Forces and potentials from energy bounds for ¹A₁ and ³B₂ in two electrons on charges 1, 1 and 1/2 (equilateral triangle, R = 1.5 bohr)

Two electrons move in the continuum around fixed point charges: X(1), X(2) and X(3) form an equilateral triangle of side R, where R = 1.5. In atomic units Ĥ = h₁ + h₂ + 1/r₁₂, with h = −∇²/2 − 1/r_X(1) − 1/r_X(2) − (1/2)/r_X(3). Energies omit the Coulomb energy among the centres, 2·(1/2)/1.5 + 1/1.5 ≈ 1.333. The point group is C2v, with X(1) at (0, 0.75, −0.26), X(2) at (0, −0.75, −0.26) and X(3) at (0, 0, 1.04). In each of the sectors ¹A₁ (totally symmetric) and ³B₂ (transforming like y), the levels are E₀ ≤ E₁ ≤ …, with each multiplet counted once. What does an enclosure of E₀ prove about the exact state?

Bounds are rounded outwards (lower ones and ρ down, upper ones up), and the factor 2λ + 2c − s is rounded up. Relative widths come from the printed numbers.

Certified lower bounds on the levels of h include −1.6093 (1a₁), −0.8749 (1b₂), −0.7456 (2a₁), −0.5475 (3a₁), −0.3713 (2b₂) and −0.3510 (3b₂). Their sums bound the levels of Ĥ, as the repulsion is positive. Bazley's projection, 1/r₁₂ ≥ (Q r₁₂ Q)⁻¹ with Q spanned by the pairs of 40 orbitals, restores part of it:

sector | some low configurations without repulsion | Bazley's E₀ ≥ | Bazley's E₁ ≥
¹A₁ | (1a₁)² −3.2186, 1a₁ 2a₁ −2.3549, 1a₁ 3a₁ −2.1568 | −2.5448 | −1.8957
³B₂ | 1a₁ 1b₂ −2.4842, 1a₁ 2b₂ −1.9806, 1a₁ 3b₂ −1.9603 | −2.0514 | −1.7657

A normalized ψ of K correlated Gaussians has λ = ⟨Ĥ⟩ and r = (Ĥ − λ)ψ. Even with half its kinetic energy, h is certified to stay above −2.3. So with T the electrons' kinetic energy and any s > 0, Ĥ + c ≥ (T + s)/2 for c = 4.6 + s/2. Given ρ ≤ E₁ and μ ≥ ⟨r|(Ĥ + c)⁻¹|r⟩, the weighted Temple inequality bounds λ − E₀ by ε = μ(ρ + c)/(ρ − λ). Where Bazley's bound on E₀ is closer, ε is the distance to that. The part χ of ψ orthogonal to the exact state lies above ρ and has ⟨χ|Ĥ − E₀|χ⟩ ≤ ε, so ‖χ‖² ≤ b = ε/(ρ − λ) and ⟨χ|T|χ⟩ ≤ τ = 2ε + (2λ + 2c − s)b. By hydrogen's inequality ⟨χ|1/r|χ⟩ ≤ ‖χ‖‖∇χ‖, its 1/r₁₂ is at most √(bτ), and its Σ1/r over both electrons twice that. For an operator A ≥ 0, √⟨A⟩ obeys the triangle inequality, so the exact mean lies between the two values (√⟨ψ|A|ψ⟩ ± √⟨χ|A|χ⟩)², once the larger is divided by 1 − b. Each step is rounded outwards, with μ covering the rounding of λ, and each ± has one more unit in its last digit for the rounding of the root before it.

¹A₁ has ρ = −1.896, s = 1 and c = 5.1. Some smaller bases give:

K | λ | μ | ε | b | τ | √(T in ψ) ± √τ | exact T
32 | −2.52008 | 0.000322 | 0.00166 | 0.00266 | 0.0144 | 1.123 ± 0.121 | [1.00, 1.56]
64 | −2.520186 | 3.08×10⁻⁵ | 0.000159 | 0.000255 | 0.00138 | 1.1226 ± 0.0373 | [1.17, 1.35]
128 | −2.5201966 | 3.45×10⁻⁶ | 0.0000178 | 2.86×10⁻⁵ | 0.000155 | 1.1226 ± 0.0126 | [1.232, 1.289]

At K = 256 (39 s), λ = −2.52019767 and μ = 4.81×10⁻⁷. Rounding up, ε = 0.00000247, b = 0.00000247/0.62419767 = 3.96×10⁻⁶, τ = 2·0.00000247 + 4.16·3.96×10⁻⁶ = 2.15×10⁻⁵ and √(bτ) = 9.23×10⁻⁶.

A | mean in ψ | its root ± √(bound in χ) | exact mean | relative width
T | 1.260341 | 1.12265 ± 0.00465 | [1.249, 1.271] | 1.7%
1/r₁₂ | 0.616717 | 0.78531 ± 0.00305 | [0.6119, 0.6216] | 1.6%
Σ1/r_X(1) | 1.829521 | 1.35260 ± 0.00431 | [1.817, 1.842] | 1.4%
Σ1/r_X(3) | 1.476428 | 1.21508 ± 0.00431 | [1.465, 1.487] | 1.5%

³B₂ has ρ = −1.766, s = 1 and c = 5.1. Some smaller bases give:

K | λ | μ | ε | b | τ | √(T in ψ) ± √τ | exact T
32 | −2.04571 | 0.000423 | 0.00505 | 0.0181 | 0.103 | 1.184 ± 0.322 | [0.7, 2.4]
64 | −2.045862 | 4.96×10⁻⁵ | 0.000591 | 0.00212 | 0.0121 | 1.184 ± 0.111 | [1.15, 1.69]
128 | −2.0458796 | 7.43×10⁻⁶ | 0.0000886 | 0.000317 | 0.00180 | 1.1835 ± 0.0426 | [1.30, 1.51]

At K = 256 (31 s), λ = −2.0458819 and μ = 1.57×10⁻⁶. Rounding up, ε = 0.0000188, b = 0.0000188/0.2798819 = 6.72×10⁻⁵, τ = 2·0.0000188 + 5.11·6.72×10⁻⁵ = 0.000381 and √(bτ) = 0.000161.

A | mean in ψ | its root ± √(bound in χ) | exact mean | relative width
T | 1.40069 | 1.1835 ± 0.0197 | [1.354, 1.448] | 6.7%
1/r₁₂ | 0.40424 | 0.6358 ± 0.0128 | [0.388, 0.421] | 8.2%
Σ1/r_X(1) | 1.61886 | 1.2723 ± 0.0181 | [1.573, 1.666] | 5.7%
Σ1/r_X(3) | 1.22619 | 1.1073 ± 0.0181 | [1.186, 1.267] | 6.6%

The total energy E is E₀ ∈ [λ − ε, λ] plus the centres' own [1.3333, 1.3334]. The virial theorem gives the force on a uniform stretch, −R dE/dR = E + ⟨T⟩:

state | E | E + ⟨T⟩ | dE/dR | the frame tends to
¹A₁ | [−1.1870, −1.1867] | [0.0620, 0.0843] | [−0.057, −0.041] | expand
³B₂ | [−0.7127, −0.7124] | [0.6413, 0.7356] | [−0.491, −0.427] | expand

The exact means are ordered as follows.
T: ¹A₁ < ³B₂
1/r₁₂: ³B₂ < ¹A₁
Σ1/r_X(1): ³B₂ < ¹A₁
Σ1/r_X(3): ³B₂ < ¹A₁